Contact forces on a line: energy bounds for ABC with masses 1 : 3 : 1

Particles on a continuous line, at zero total momentum, have H = Σpᵢ²/2mᵢ − Σgᵢⱼ δ(xᵢ − xⱼ), with ħ = 1, masses m_A = 1, m_B = 3 and m_C = 1, and couplings g_AC = 1, g_BC = 4 and g_AB = 1, 2 or 5. Bound the bottom E of the spectrum of ABC, and test its stability.

Bounds given as decimals are rounded outwards (lower ones down, upper ones up), and decimal values of ε down. Percentages come from the printed numbers.

Pairs. If the kinetic energy is shared out as Σaᵢⱼpᵢⱼ², with pᵢⱼ conjugate to xᵢ − xⱼ, each attractive pair contributes at least −g²/4a. With μ the reduced mass, the naive a = 1/(4μ) drops the pairs' overall motion, and Hall and Post's a = (mᵢ + mⱼ)/(2μΣm) does not. Their optimized version also mixes spectators' momenta into each pᵢⱼ (particles are numbered alphabetically). Percentages are gaps to the best upper bound, relative to its size.
For g_AB = 1, the attractive pairs AB, AC and BC get a = (1/3, 1/2, 1/3) and E ≥ −3/4 − 1/2 − 12 = −53/4 (82%), or a = (8/15, 2/5, 8/15) and E ≥ −15/32 − 5/8 − 15/2 = −275/32 (18%). With p₁₂ = (p₁ − p₂)/2 − (27/62)p₃, p₁₃ = (p₁ − p₃)/2 − (6/17)p₂ and p₂₃ = (p₂ − p₃)/2 + (3/14)p₁, the shares can be a = (0.35656, 0.35247, 0.65755), rounded down, and E ≥ −7.494 (3.1%).
For g_AB = 2, the attractive pairs AB, AC and BC get a = (1/3, 1/2, 1/3) and E ≥ −3 − 1/2 − 12 = −31/2 (76%), or a = (8/15, 2/5, 8/15) and E ≥ −15/8 − 5/8 − 15/2 = −10 (14%). With p₁₂ = (p₁ − p₂)/2 − (7/18)p₃, p₁₃ = (p₁ − p₃)/2 − (5/22)p₂ and p₂₃ = (p₂ − p₃)/2 + (1/4)p₁, the shares can be a = (0.49591, 0.24693, 0.64217), rounded down, and E ≥ −9.258 (5.1%).
For g_AB = 5, the attractive pairs AB, AC and BC get a = (1/3, 1/2, 1/3) and E ≥ −75/4 − 1/2 − 12 = −125/4 (79%), or a = (8/15, 2/5, 8/15) and E ≥ −375/32 − 5/8 − 15/2 = −635/32 (14%). With p₁₂ = (p₁ − p₂)/2 − (3/10)p₃, p₁₃ = (p₁ − p₃)/2 + (1/10)p₂ and p₂₃ = (p₂ − p₃)/2 + (5/14)p₁, the shares can be a = (0.6271, 0.1730, 0.5792), rounded down, and E ≥ −18.32 (4.8%).

Orderings. Cut space into the orderings of the particles, and split each contact's g into shares y and y′ for the two orderings that meet there. In one ordering, give the particles numbers u that step up by y from left to right. Completing the squares |∂ᵢΨ + 2mᵢuᵢΨ|², with Σmu shifted to 0, absorbs those shares and leaves the energy ε = −2[Σmu² − (Σmu)²/Σm], so E ≥ min ε. One choice is y = g/2. Another is Barta's, 2mᵢuᵢ = −∂ᵢ ln ψ for ψ = exp(−Σκᵢⱼ|xᵢ − xⱼ|) with κ = μg, and then ε is ψ's local energy. Mirror images are counted together.
For g_AB = 1, κ = 3/4 (AB), 1/2 (AC) and 3 (BC).
ordering | ε for y = g/2 | 2mu from ψ | its ε
ABC | −38/5 | −5/4, −9/4, 7/2 | −31/4
ACB | −62/5 | −5/4, −5/2, 15/4 | −25/4
BAC | −8/5 | −15/4, 1/4, 7/2 | −17/2
Halving is limited by ACB, where u = (0, 1/2, 5/2) and E ≥ −2[19 − 8²/5] = −62/5 (71%). Barta's choice is limited by BAC, and gives E ≥ −17/2 (17%).
For g_AB = 2, κ = 3/2 (AB), 1/2 (AC) and 3 (BC).
ordering | ε for y = g/2 | 2mu from ψ | its ε
ABC | −48/5 | −2, −3/2, 7/2 | −17/2
ACB | −62/5 | −2, −5/2, 9/2 | −17/2
BAC | −4 | −9/2, 1, 7/2 | −10
Halving is limited by ACB, where u = (0, 1/2, 5/2) and E ≥ −2[19 − 8²/5] = −62/5 (41%). Barta's choice is limited by BAC, and gives E ≥ −10 (14%).
For g_AB = 5, κ = 15/4 (AB), 1/2 (AC) and 3 (BC).
ordering | ε for y = g/2 | 2mu from ψ | its ε
ABC | −102/5 | −17/4, 3/4, 7/2 | −61/4
ACB | −62/5 | −17/4, −5/2, 27/4 | −79/4
BAC | −92/5 | −27/4, 13/4, 7/2 | −19
Halving is limited by ABC, where u = (0, 5/2, 9/2) and E ≥ −2[39 − 12²/5] = −102/5 (17%). Barta's choice is limited by ACB, and gives E ≥ −79/4 (13%).

Best shares. Maximizing min ε, with y + y′ ≥ g at each contact, is a convex problem, whose solution is rounded here. The last column compares its multipliers with the orderings' probabilities in the best one-term trial state, each rounded so that they add up to 1. For g_AB = 1:
ordering | y | ε | probability
ABC | 0.326, 2.029 | −7.287 | 0.452 / 0.448
ACB | −0.525, 1.971 | −7.282 | 0.373 / 0.391
BAC | 0.674, 1.525 | −7.279 | 0.175 / 0.161
So E ≥ −7.287, and with six decimals in y, E ≥ −7.283 (0.21%, 0.06 s).
For g_AB = 2:
ordering | y | ε | probability
ABC | 0.82, 2.004 | −8.817 | 0.441 / 0.446
ACB | −0.166, 1.996 | −8.811 | 0.339 / 0.346
BAC | 1.18, 1.166 | −8.820 | 0.220 / 0.208
So E ≥ −8.820, and with six decimals in y, E ≥ −8.8149 (0.068%, 0.01 s).
For g_AB = 5:
ordering | y | ε | probability
ABC | 2.388, 1.767 | −17.50 | 0.436 / 0.455
ACB | 0.828, 2.233 | −17.51 | 0.259 / 0.248
BAC | 2.612, 0.172 | −17.50 | 0.305 / 0.297
So E ≥ −17.51, and with six decimals in y, E ≥ −17.499 (0.15%, 0.02 s).

Upper bounds. The state exp(−Σ c × gap between neighbours) is continuous if each rate c depends only on the two groups that the gap separates, and an ordering then has weight Π1/c, as does its mirror image.
For g_AB = 1, ψ has c = 5/4 (A|BC), 15/4 (B|AC) and 7/2 (C|AB), and the weighted mean of its ε gives E ≤ −7.242. Rates (1.4, 3.9, 3.4) give −7.260, and a sum of six such terms gives −7.268 (0.6 s).
For g_AB = 2, ψ has c = 2 (A|BC), 9/2 (B|AC) and 7/2 (C|AB), and the weighted mean of its ε gives E ≤ −44/5. Rates (2.1, 4.5, 3.5) give −8.8054, and a sum of six such terms gives −8.8089 (0.6 s).
For g_AB = 5, ψ has c = 17/4 (A|BC), 27/4 (B|AC) and 7/2 (C|AB), and the weighted mean of its ε gives E ≤ −17.43. Rates (4.3, 6.6, 3.6) give −17.458, and a sum of six such terms gives −17.473 (1.0 s).

Result. The same method bounds the fragments, whose energies are the break-up thresholds. For g_AB = 1, −7.283 ≤ E ≤ −7.268. The thresholds obey E(BC) ≥ −6, E(AB) ≥ −3/8 and E(AC) ≥ −1/4, so ABC is stable by at least 1.2. For g_AB = 2, −8.8149 ≤ E ≤ −8.8089. The thresholds obey E(BC) ≥ −6, E(AB) ≥ −3/2 and E(AC) ≥ −1/4, so ABC is stable by at least 2.8. For g_AB = 5, −17.499 ≤ E ≤ −17.473. The thresholds obey E(AB) ≥ −75/8, E(BC) ≥ −6 and E(AC) ≥ −1/4, so ABC is stable by at least 8.0.